Band bottom of a hexagonal array of quantum dots with space group P6₃/mmc

A particle in the infinite continuum has H = −∇²/(4π²) + V. The cell is spanned by two unit vectors 120° apart and a perpendicular one of length 0.8. With centres in fractional coordinates, V = −2.5 in balls of radius 0.23 centred at (1/3, 2/3, 3/4) and (2/3, 1/3, 1/4); and V = 0 elsewhere. Bound its least energy E₀.

Bounds are rounded outwards (lower ones down, upper ones up), and each term in a sum's upper bound is rounded up. Percentage widths come from the printed numbers.

The balls fill f = 2×(4π/3)×0.23³/(0.8×√3/2) ≈ 0.147123 of the cell. So ⟨V⟩ ≈ −0.36781, its variance is σ² ≈ 0.7842, and −2.5 ≤ E₀ ≤ −0.367. Wave vectors are listed in the reciprocal basis, so exp(2πi G·r) is periodic for integers G = (h, j, l), and |G|² = (4/3)[h² + hj + j² + 1.171875l²]. The ground state is periodic, and every wave but the constant has kinetic energy t = |G|² ≥ 4/3. Temple's bound fails, since 4/3 − 2.5 doesn't exceed ⟨V⟩. Capping all those t at 4/3 lowers H to 4/3 + V minus 4/3 times the projector on the constant. So E is a lower bound if 4/3 + V − E is positive, with harmonic mean at least 4/3. At E = −1.495 that mean is 1/(0.147123/(4/3 − 1.005) + 0.852877/(4/3 + 1.495)) ≈ 1.3340.

The Fourier coefficients are V(G) = V f F S, where F = 3(sin x − x cos x)/x³ at x = 2π|G| × radius, and S is the mean of exp(−2πi G·r) over the centres. Let w sum |V(G)|² over a set of equivalent G, so that by Parseval the w total σ². Among the first shells, it vanishes for (0, 0, 1) and (1, 1, 1). Off the constant, H ≥ t − 2.5, so by the Schur complement any E below −7/6 with Σ w/(t − 2.5 − E) ≤ ⟨V⟩ − E is a lower bound. Try E = −1.33, with F and w calculated from unrounded values:

G | count | t | x | F | S | w | w/(t − 1.17) ≤
(1, 0, 0) | 6 | 4/3 | 1.67 | 0.748 | −0.5 | 0.1135 | 0.6949
(1, 0, 1) | 12 | 139/48 | 2.46 | 0.512 | 0.866 | 0.3194 | 0.1851
(1, 1, 0) | 6 | 4 | 2.89 | 0.379 | 1 | 0.1164 | 0.0412
(2, 0, 0) | 6 | 16/3 | 3.34 | 0.248 | −0.5 | 0.0125 | 0.0031
(0, 0, 2) | 2 | 6.25 | 3.61 | 0.176 | −1 | 0.00837 | 0.0017
(2, 0, 1) | 12 | 331/48 | 3.79 | 0.132 | −0.866 | 0.0212 | 0.0038

The remaining 0.193, or 25% of σ², has t ≥ 91/12 and adds at most 0.0301. The total, 0.9599, is under ⟨V⟩ − E ≥ 0.9621, so E₀ ≥ −1.33, which beats −1.495.

In real space, cut out a ball of radius 0.351 around each dot, with a free (Neumann) wall, which can only lower the energy. These don't overlap, and H ≥ 0 between them. At E = −0.989 the radial solution sin(qr)/r has q ≈ 7.7235, no node, and u′/u ≈ −5.959 at r = 0.23. The outer solution, with decay rate 6.249 and no slope at the wall, has the lower value −5.960 there. Joined, they make a positive u with Hu ≥ Eu, so E₀ ≥ −0.989, which is better than −1.33.

Now keep all waves below t = Λ, and write [g] for a function's matrix in them. Schur's bound subtracts ([V²] − [V]²)/(Λ − 2.5 − E) from [V]. Capping the kinetic energy at Λ replaces [V] by [1/(Λ + V − E)]⁻¹ − Λ + E, since a positive g is at least [1/g]⁻¹. Either way, E is a lower bound if t plus that matrix has no eigenvalue below E.

waves | Λ | Ritz (upper) | Schur | capped | width/(⟨V⟩ − E₀) | time
1 | 4/3 | −0.36 | −1.74 | −1.50 | 295% | 5 ms
21 | 4 | −0.63 | −1.00 | −0.86 | 59% | 6 ms
47 | 6.90 | −0.725 | −0.823 | −0.799 | 19% | 8 ms
149 | 14.1 | −0.746 | −0.773 | −0.771 | 6.5% | 35 ms
393 | 26.9 | −0.7531 | −0.7612 | −0.7608 | 2.0% | 0.3 s
977 | 148/3 | −0.7545 | −0.7577 | −0.7576 | 0.80% | 2.9 s

So −0.7576 ≤ E₀ ≤ −0.7545. The table's percentages take ⟨V⟩ − E₀ as 0.38669. From 149 waves on, the width falls about as Λ^−1.7. The Ritz state has kinetic energy 0.51, and 51% of its weight in the balls, which fill 15%.

Second-order perturbation theory has Σw/t ≈ 0.0851 + 0.1103 + 0.0291 + 0.0023 + 0.0013 + 0.0031, plus at most 0.0255. Its energy, in [−0.625, −0.599], is provably too high.

At other strengths:

V scaled by | ⟨V⟩ | capped, one wave | E₀ from 393 waves
−1 | 0.368 | 0.132 | [0.2168, 0.2192]
0.25 | −0.092 | −0.144 | [−0.1092, −0.1088]
1 | −0.368 | −1.495 | [−0.7608, −0.7531]
4 | −1.471 | −8.888 | [−6.946, −6.871]